Temple and Schur bounds for Fe₄ as a butterfly

All 4 sites are Fe³⁺ (s = 5/2). H = Σ J Sᵢ·Sⱼ over 5 bonds (model values, cm⁻¹):
J = 40 on 1–2
J = 30 on 1–4, 2–3
J = 26 on 1–3
J = 20 on 2–4
Bound E(S), the lowest energy of total spin S, and find the ground state's spin.

Bounds are rounded outwards (lower ones down, upper ones up), and the squared elements w and the terms of Schur's sum are rounded up. Errors and differences come from the printed numbers.

With S(…) summing spins, H is H₀ = 40 S₁·S₂ + 26 S(1,2)·S(3,4) plus V = 4 S₁·S₄ + 4 S₂·S₃ − 6 S₂·S₄. If S(1,2) and S(3,4) have spins a and b, H₀ has Kambe's levels ε = 7 a(a+1) − 13 b(b+1) + 13 S(S+1) − 350. Piece by piece,
  4 S₁·S₄ ≥ −4×(5/2)×(5/2 + 1) = −35
  4 S₂·S₃ ≥ −4×(5/2)×(5/2 + 1) = −35
  −6 S₂·S₄ ≥ −6×(5/2)×(5/2) = −37.5
So V ≥ −35 − 35 − 37.5 = −107.5.

By Weyl, a sector's nth level is at least its nth ε − 107.5; ρ is this bound for n = 2. Its first Kambe state has ⟨H⟩ = η ≥ E, where each bond of V adds J × projection factors × the dot product of the groups it joins. V's squared elements w to other states follow from 6j symbols, and only nonzero ones are listed. Temple gives E ≥ η − Σw/(ρ − η) if η < ρ. The Schur complement gives E ≥ L if L < ρ and Σ w/(ε − 107.5 − L) ≤ η − L.

S = 2, 21 multiplets: (a, b) = (3, 5) at ε = −578, (4, 5) at −522, (2, 4) at −490, (5, 5) at −452, …
  η = −578 + 4×(1/2)×(1/2)×(−18) + 4×(1/2)×(1/2)×(−18) − 6×(1/2)×(1/2)×(−18) = −587, and ρ = −629.5.
  To (4, 5) at −522: w = (4 − 4 + 6)²×5/3 = 60
  To (2, 4) at −490: w = (4 + 4 + 6)²×495/112 = 866.25
  To (3, 4) at −448: w = (4 − 4 − 6)²×11/24 = 16.5
  To (4, 4) at −392: w = (4 + 4 + 6)²×5/378 < 2.593
  Temple fails, as η ≥ ρ.
  Schur: L = −632.5 works, as 60/3 + 866.25/35 + 16.5/77 + 2.593/133 ≤ 20 + 24.75 + 0.22 + 0.02 = 44.99 ≤ 45.5.

S = 1, 15 multiplets: (a, b) = (4, 5) at ε = −574, (5, 5) at −504, (3, 4) at −500, (4, 4) at −444, …
  η = −574 + 4×(1/2)×(1/2)×(−24) + 4×(1/2)×(1/2)×(−24) − 6×(1/2)×(1/2)×(−24) = −586, and ρ = −611.5.
  To (5, 5) at −504: w = (4 − 4 + 6)²×3/8 = 13.5
  To (3, 4) at −500: w = (4 + 4 + 6)²×275/81 < 665.5
  To (4, 4) at −444: w = (4 − 4 − 6)²×11/36 = 11
  To (5, 4) at −374: w = (4 + 4 + 6)²×1/1296 < 0.1513
  Temple fails, as η ≥ ρ.
  Schur: L = −625.1 works, as 13.5/13.6 + 665.5/17.6 + 11/73.6 + 0.1513/143.6 ≤ 1 + 37.82 + 0.15 + 0.01 = 38.98 ≤ 39.1.

S = 3, 24 multiplets: (a, b) = (2, 5) at ε = −542, (3, 5) at −500, (4, 5) at −444, (1, 4) at −440, …
  η = −542 + 4×(1/2)×(1/2)×(−12) + 4×(1/2)×(1/2)×(−12) − 6×(1/2)×(1/2)×(−12) = −548, and ρ = −607.5.
  To (3, 5) at −500: w = (4 − 4 + 6)²×243/56 < 156.22
  To (1, 4) at −440: w = (4 + 4 + 6)²×44/9 < 958.23
  To (2, 4) at −412: w = (4 − 4 − 6)²×11/24 = 16.5
  To (3, 4) at −370: w = (4 + 4 + 6)²×9/112 = 15.75
  Temple fails, as η ≥ ρ.
  Schur: L = −610.8 works, as 156.22/3.3 + 958.23/63.3 + 16.5/91.3 + 15.75/133.3 ≤ 47.34 + 15.138 + 0.181 + 0.119 = 62.778 ≤ 62.8.

S = 0, 6 multiplets: (a, b) = (5, 5) at ε = −530, (4, 4) at −470, (3, 3) at −422, (2, 2) at −386, …
  η = −530 + 4×(1/2)×(1/2)×(−30) + 4×(1/2)×(1/2)×(−30) − 6×(1/2)×(1/2)×(−30) = −545, and ρ = −577.5.
  To (4, 4) at −470: w = (4 + 4 + 6)²×275/144 < 374.4
  Temple fails, as η ≥ ρ.
  Schur: L = −586.6 works, as 374.4/9.1 ≤ 41.15 ≤ 41.6.

Diagonalization certifies −598.1568 ≤ E(2) ≤ −598.1567. Errors from that upper end, relative to η − E ≈ −587 + 598.1567 = 11.1567, with Schur and Ritz keeping the lowest Kambe states exactly:
  Weyl: ≥ −685.5 (783%)
  1 state: ≥ −632.5 (308%), ≤ −587 (100%)
  2 states: ≥ −622.7 (220%), ≤ −588.0 (91%)
  3 states: ≥ −601.2 (27%), ≤ −596.4 (16%)
  5 states: ≥ −599.6 (13%), ≤ −597.1 (9.5%)
  9 states: ≥ −598.1660 (0.083%), ≤ −598.141 (0.14%)
  16 states: ≥ −598.1569 (<0.01%), ≤ −598.1566 (<0.01%)
With the true second level, about −540.60, in place of ρ, Temple's formula would give −587 − 945.343/46.4 ≈ −607.4, an error of 83%.

For other spins Weyl gives E(4) ≥ −573.5 from (1, 5), E(5) ≥ −457.5 from (0, 5), E(6) ≥ −287.5 from (1, 5), and no less for the rest. That leaves S = 1, 2 and 3 open. With every sector diagonalized, E(2) ≤ −598.1567 and any other spin has E ≥ −595.25, so 2 is lowest, by at least 2.9067 cm⁻¹.